XY square-lattice fragment of six spins with a mode that reaches one spin

With Pauli matrices X, Y, Z, and no cut-off on the quanta, whose energy is the unit,
H = h + a†a + gV(a + a†), g = 2,
h = X₁X₂ + Y₁Y₂ + X₂X₃ + Y₂Y₃ + X₂X₆ + Y₂Y₆ + X₃X₄ + Y₃Y₄ + X₄X₅ + Y₄Y₅ + X₄X₆ + Y₄Y₆,
V = Z₁.
Enclose the lowest energy E.

Bounds are rounded outwards (lower ones down, upper ones up). Gaps come from the printed numbers.

h has the lowest level −7.621. With |A|² = A†A, dropping |a + gV|² leaves h − 4V² ≥ −11.622, where
V² = 1.
The bound ignores the commutators
C = [h, V] = 2i(X₁Y₂ − Y₁X₂),
D = [V, C] = −4(X₁X₂ + Y₁Y₂),
C†C = 8 − 8Z₁Z₂.

Eigenstates have ⟨[H, Va]⟩ = ⟨(C − V)a − gV²⟩ = 0. Adding cg times this and its adjoint turns the square into |a + g(1 − c)V − gcC|², and leaves h − g²[(1 + c²)V² − c(1 − c)D + c²C†C]. Its lowest level, a lower bound on E for any c, is at least −11.216 at c = 0.02, −11.047 at 0.03, −10.770 at 0.05, −11.347 at 0.1 and −12.871 at 0.15 (near the best of eleven values tried, 20 ms in all). For c = 0.05 the operator is
h − 4.01V² + 0.19D − 0.01C†C = −4.09 + 0.24(X₁X₂ + Y₁Y₂) + 0.08Z₁Z₂ + X₂X₃ + Y₂Y₃ + X₂X₆ + Y₂Y₆ + X₃X₄ + Y₃Y₄ + X₄X₅ + Y₄Y₅ + X₄X₆ + Y₄Y₆.

The adiabatic bound works with the coordinate q = (a + a†)/2 instead. The zero-point energy of an oscillator of frequency κ gives a†a ≥ (1 − κ²)q² − (1 − κ)/2, and what is left can be minimized at each q. The lowest level of h + 4qV is concave in q, so it lies above its chords, and its slope is at most 4 in size. At q = 0, ±0.4, …, ±2.4 it is at least −7.622, −8.459, −9.883, −11.409, −12.968, −14.542, −16.124. With κ = 0.05 the worst piece is −6.672 − 3.935q + 0.9975q² − 0.475, at q ≈ 1.972, so E ≥ −11.028. A finer and wider grid gives −11.027 at κ = 0.05, and a coherent state at q = 2 gives E ≤ −10.541.

Ritz gives −8.562 with 1 quantum, −9.171 with 2, −9.976 with 4, −10.495 with 8 and −10.5497851 with 16. From below, E ≥ x if every 64×64 pivot Fₙ = h + n − x − (n + 1)g²VFₙ₊₁⁻¹V is positive, where a completed square shows Fₙ ≥ n/2 for large n. With that and Ritz at 37 quanta, E is in [−10.5497939, −10.5497938] (0.2 s). Relative to the shift from h's level (≈ 2.93) the gaps are 37% (square), 7.5% (commutator) and 16% (adiabatic).

uncertified means | h | D | C†C
lowest level at c = 0 | −7.62 | 5.63 | 11.44
at c = 0.05 | −7.51 | 4.45 | 9.55
Ritz state, with ⟨a†a⟩ ≈ 3.9 | −6.66 | 1.04 | 8.99

As g varies, with the lower bounds on the left:
g | square | commutator (c) | adiabatic (κ) | E | coherent state
0.5 | −7.872 | −7.764 (0.15) | −7.748 (0.75) | [−7.702, −7.701] | −7.621
1 | −8.622 | −8.207 (0.15) | −8.239 (0.3) | [−8.019, −8.018] | −7.818
1.5 | −9.872 | −9.097 (0.1) | −9.344 (0.1) | [−8.912, −8.911] | −8.872
2 | −11.622 | −10.770 (0.05) | −11.027 (0.05) | [−10.550, −10.549] | −10.541
3 | −16.622 | −15.548 (0.03) | −15.977 (0.05) | [−15.481, −15.480] | −15.478
4 | −23.622 | −22.748 (0.02) | −22.955 (0) | [−22.456, −22.455] | −22.454